Bounds on the lowest ²Σ⁺ and ⁴Σ⁺ levels of LiH₃³⁺ (line with spacings R, 2R and R, R = 1.5 bohr)

Three electrons move in the continuum around fixed nuclei: H(1), Li, H(2) and H(3) lie on a line in that order, with spacings R, 2R and R, where R = 1.5. In atomic units Ĥ = h₁ + h₂ + h₃ + 1/r₁₂ + 1/r₁₃ + 1/r₂₃, with h = −∇²/2 − 1/r_H(1) − 3/r_Li − 1/r_H(2) − 1/r_H(3). Energies omit the nuclear repulsion, 1/1.5 + 3/1.5 + 3/3 + 1/4.5 + 3/4.5 + 1/6 ≈ 4.722. The point group is C∞v, of whose rotations about the z axis only multiples of 45° are used to sort the states. In each of the sectors ²Σ⁺ (totally symmetric) and ⁴Σ⁺, the levels are E₀ ≤ E₁ ≤ …, with each multiplet counted once. Enclose E₀.

Bounds are rounded outwards (lower ones and ρ down, upper ones up). Percentage gaps come from the printed numbers.

The simplest bound unites the centres. With the hydrogen-like g_A = −∇²/2 − 6/r_A, h = (1/6)g_H(1) + (1/2)g_Li + (1/6)g_H(2) + (1/6)g_H(3), so dropping the repulsion and filling each g's shells gives at least −40.5 for doublets (1s² 2s) and −27 for quartets (1s 2s 2p). The states of h below −1.08 are counted by the eigenvalues above 1 of its Birman–Schwinger kernel. Expanding that in 1540 Sturmians, with a bound on the rest, shows that eigenvalue number 19 is at most 0.945, so there are only 18: 8×σ + 4×π + δ. Gaussian orbitals |i⟩ approximate those, and 7×σ + δ + 3×π more allow for correlation. Bounds on their residuals prove h ≥ Σ eᵢ|i⟩⟨i| − 1.08(1 − P), where P projects on all 33. These are the main ones used below, with their radius about the centre of charge, their mean inverse distance from each kind of centre (which shows where they sit) and their e:

orbital | √⟨r²⟩ | ⟨1/r_H(1)⟩ | ⟨1/r_Li⟩ | ⟨1/r_H(2)⟩ | ⟨1/r_H(3)⟩ | e
1σ | 1.17 | 0.68 | 3.00 | 0.33 | 0.22 | −5.727
2σ | 2.33 | 1.25 | 0.83 | 0.29 | 0.20 | −2.628
3σ | 2.25 | 0.33 | 0.50 | 0.94 | 0.56 | −2.396
1π | 1.92 | 0.55 | 0.83 | 0.31 | 0.22 | −2.181
4σ | 2.4 | 0.33 | 0.63 | 0.64 | 0.61 | −2.059
5σ | 3.0 | 0.40 | 0.42 | 0.53 | 0.61 | −1.566
1δ | 2.9 | 0.36 | 0.43 | 0.28 | 0.21 | −1.296

Without repulsion a configuration has its bare energy, the sum of its e. Bazley's projection restores part of the repulsion: by Cauchy–Schwarz, 1/r₁₂ is at least the operator that is (Q r₁₂ Q)⁻¹ on a set Q of orbital pairs and 0 elsewhere. One use of it is to split Ĥ into pairs, as half the sum of hᵢ + hⱼ + 2/rᵢⱼ. Each term is then above −7.462 (³Σ⁺) as a triplet and −8.469 (¹Σ⁺) as a singlet. That gives (3/4)(−7.462 − 8.469) ≥ −11.949 for doublets, which have on average 3/2 pairs of each kind, and (3/2)(−7.462) ≥ −11.193 for quartets, whose three pairs are all triplets. With the three projected repulsions kept together, a state with an electron outside P is only known to lie above the other two electrons' bound plus that electron's −1.08. That is a ceiling on the bounds, at −9.867 − 1.08 = −10.947 for doublets and −7.778 − 1.08 = −8.858 for quartets. With all pairs in Q, the sectors with the lowest bounds are:

sector | lowest configuration | bare | configurations | E₀ ≥
²Σ⁺ | (1σ)² 2σ | −5.727 − 5.727 − 2.628 = −14.082 | 2013 | −11.603
²Π | (1σ)² 1π | −5.727 − 5.727 − 2.181 = −13.635 | 2394 | ceiling
²Δ | (1σ)² 1δ | −5.727 − 5.727 − 1.296 = −12.750 | 1391 | ceiling
⁴Σ⁺ | 1σ 2σ 3σ | −5.727 − 2.628 − 2.396 = −10.751 | 827 | −9.488
⁴Π | 1σ 2σ 1π | −5.727 − 2.628 − 2.181 = −10.536 | 1120 | −9.007
⁴Σ⁻ | 1σ (1π)² | −5.727 − 2.181 − 2.181 = −10.089 | 507 | ceiling
⁴Δ | 1σ 2σ 1δ | −5.727 − 2.628 − 1.296 = −9.651 | 625 | ceiling
⁴Φ | 1σ 1π 1δ | −5.727 − 2.181 − 1.296 = −9.204 | 259 | ceiling

The next bare energies in ²Σ⁺ are (1σ)² 3σ at −13.850, (1σ)² 4σ at −13.513 and (1σ)² 5σ at −13.020. The next bare energies in ⁴Σ⁺ are 1σ 2σ 4σ at −10.414, 1σ 3σ 4σ at −10.182 and 1σ 2σ 5σ at −9.921. With Q limited to pairs of the lowest orbitals (40 s in all), the ceiling and the first two levels' bounds are:

orbitals | ²Σ⁺ ceiling | E₀ ≥ | E₁ ≥ | ⁴Σ⁺ ceiling | E₀ ≥ | E₁ ≥
2 | −11.154 | −12.471 | −12.134 | −9.204 | −10.184 | −10.147
3 | −11.142 | −12.122 | −11.758 | −8.989 | −9.851 | −9.778
5 | −11.138 | −12.118 | −11.753 | −8.871 | −9.851 | −9.778
7 | −11.114 | −11.774 | −11.403 | −8.868 | −9.542 | −9.157
12 | −11.112 | −11.771 | −11.388 | −8.864 | −9.533 | −9.044
18 | −11.098 | −11.757 | −11.367 | −8.864 | −9.524 | −9.036
26 | −11.086 | −11.743 | −11.351 | −8.862 | −9.520 | −9.031
33 | −10.947 | −11.603 | −11.176 | −8.858 | −9.488 | −9.002

For a normalized ψ of K symmetrized correlated Gaussians, λ = ⟨Ĥ⟩ is an upper bound and r = (Ĥ − λ)ψ is the residual. If λ < ρ ≤ E₁, then (Ĥ − E₀)(Ĥ − ρ) ≥ 0, which gives Temple's E₀ ≥ λ − ‖r‖²/(ρ − λ). Even with half its kinetic energy, h is certified to stay above −11.9. So with T the electrons' kinetic energy and any s > 0, Ĥ + c ≥ (T + s)/2 for c = 35.7 + s/2. Dividing the product by Ĥ + c discounts the residual's short wavelengths, and gives the weighted bound E₀ ≥ λ − μ(ρ + c)/(ρ − λ) for a certified μ ≥ 2⟨r|(T + s)⁻¹|r⟩. Both norms are rounded up far enough to cover the rounding of λ.

²Σ⁺ has ρ = −11.176, s = 10 and c = 40.7:

K | λ | ‖r‖² | μ | Temple's bound | weighted bound | seconds
4 | −11.318 | 25.8 | 0.178 | −193.1 | −48.327 | 0.3
8 | −11.408 | 14.3 | 0.0787 | −73.1 | −21.424 | 0.7
16 | −11.447 | 12.6 | 0.0342 | −58.0 | −15.173 | 1.5
32 | −11.462 | 6.95 | 0.0113 | −35.8 | −12.629 | 3.9
64 | −11.467 | 3.81 | 0.00332 | −24.6 | −11.804 | 15
128 | −11.4691 | 2.19 | 0.000711 | −18.95 | −11.5408 | 55
256 | −11.4694 | 1.01 | 0.000146 | −14.92 | −11.4841 | 190

In the last row ρ − λ = 0.2934, so the weighted bound subtracts 0.000146·29.524/0.2934 ≤ 0.0147.

⁴Σ⁺ has ρ = −9.002, s = 10 and c = 40.7:

K | λ | ‖r‖² | μ | Temple's bound | weighted bound | seconds
4 | −9.267 | 18.3 | 0.153 | −78.4 | −27.569 | 0.2
8 | −9.379 | 14.3 | 0.104 | −47.4 | −18.124 | 0.5
16 | −9.434 | 11.3 | 0.0512 | −35.6 | −13.191 | 1.2
32 | −9.462 | 6.62 | 0.0199 | −23.9 | −10.834 | 3.2
64 | −9.472 | 4.14 | 0.00653 | −18.29 | −9.913 | 11
128 | −9.475 | 2.30 | 0.00173 | −14.34 | −9.591 | 44
256 | −9.4764 | 1.18 | 0.000361 | −11.97 | −9.5006 | 200

In the last row ρ − λ = 0.4744, so the weighted bound subtracts 0.000361·31.698/0.4744 ≤ 0.0242.

Here are the lower bounds together. In brackets is each one's gap to the best upper bound, relative to the ionization energy (the ion's ground energy, from a separate trial function, less this level's upper bound: −9.736 + 11.469 = 1.733 for ²Σ⁺) and the mean electron repulsion (1.162 for ⁴Σ⁺).

method | ²Σ⁺ | ⁴Σ⁺
united centres | −40.5 (1675%) | −27 (1508%)
bare | −14.082 (151%) | −10.751 (110%)
pairs | −11.949 (28%) | −11.193 (148%)
Bazley, 33 orbitals | −11.603 (7.7%) | −9.488 (1.0%)
Temple | −14.92 (199%) | −11.97 (215%)
weighted | −11.4841 (0.85%) | −9.5006 (2.1%)
E₀ ∈ | [−11.4841, −11.4694] | [−9.488, −9.4764]

⁴Σ⁺ − ²Σ⁺ is in [1.9814, 2.0077], and the first row whose bound on ⁴Σ⁺ proves that order is "bare". Adding at least 4.722 for the centres puts ²Σ⁺ above −6.763, at least 0.959 above separated ground-state Li⁺ + H + H⁺ + H⁺ (at most −(3 − 5/16)² − 1/2 ≤ −7.722, by a screened 1s² trial function). Adding at least 4.722 for the centres puts ⁴Σ⁺ above −4.766, at least 0.734 above separated ground-state Li²⁺ + H + H + H⁺ (−9/2 − 1/2 − 1/2 = −5.5). The lowest doublet is ²Σ⁺, as the same methods give at least −10.947 in every other sector. The lowest quartet is ⁴Σ⁺, as the same methods give ⁴Π ≥ −9.007 and at least −8.858 in every other sector. The last trial functions have these means, which are not bounds (Σ runs over the electrons or their pairs, and equivalent centres are averaged):

state | kinetic energy | r₁₂ | Σ1/rᵢⱼ | Σ1/r_H(1) | Σ1/r_Li | Σ1/r_H(2) | Σ1/r_H(3)
²Σ⁺ | 7.987 | 2.75 | 2.147 | 1.588 | 5.652 | 1.740 | 1.320
⁴Σ⁺ | 6.534 | 3.41 | 1.162 | 2.177 | 4.033 | 1.664 | 1.233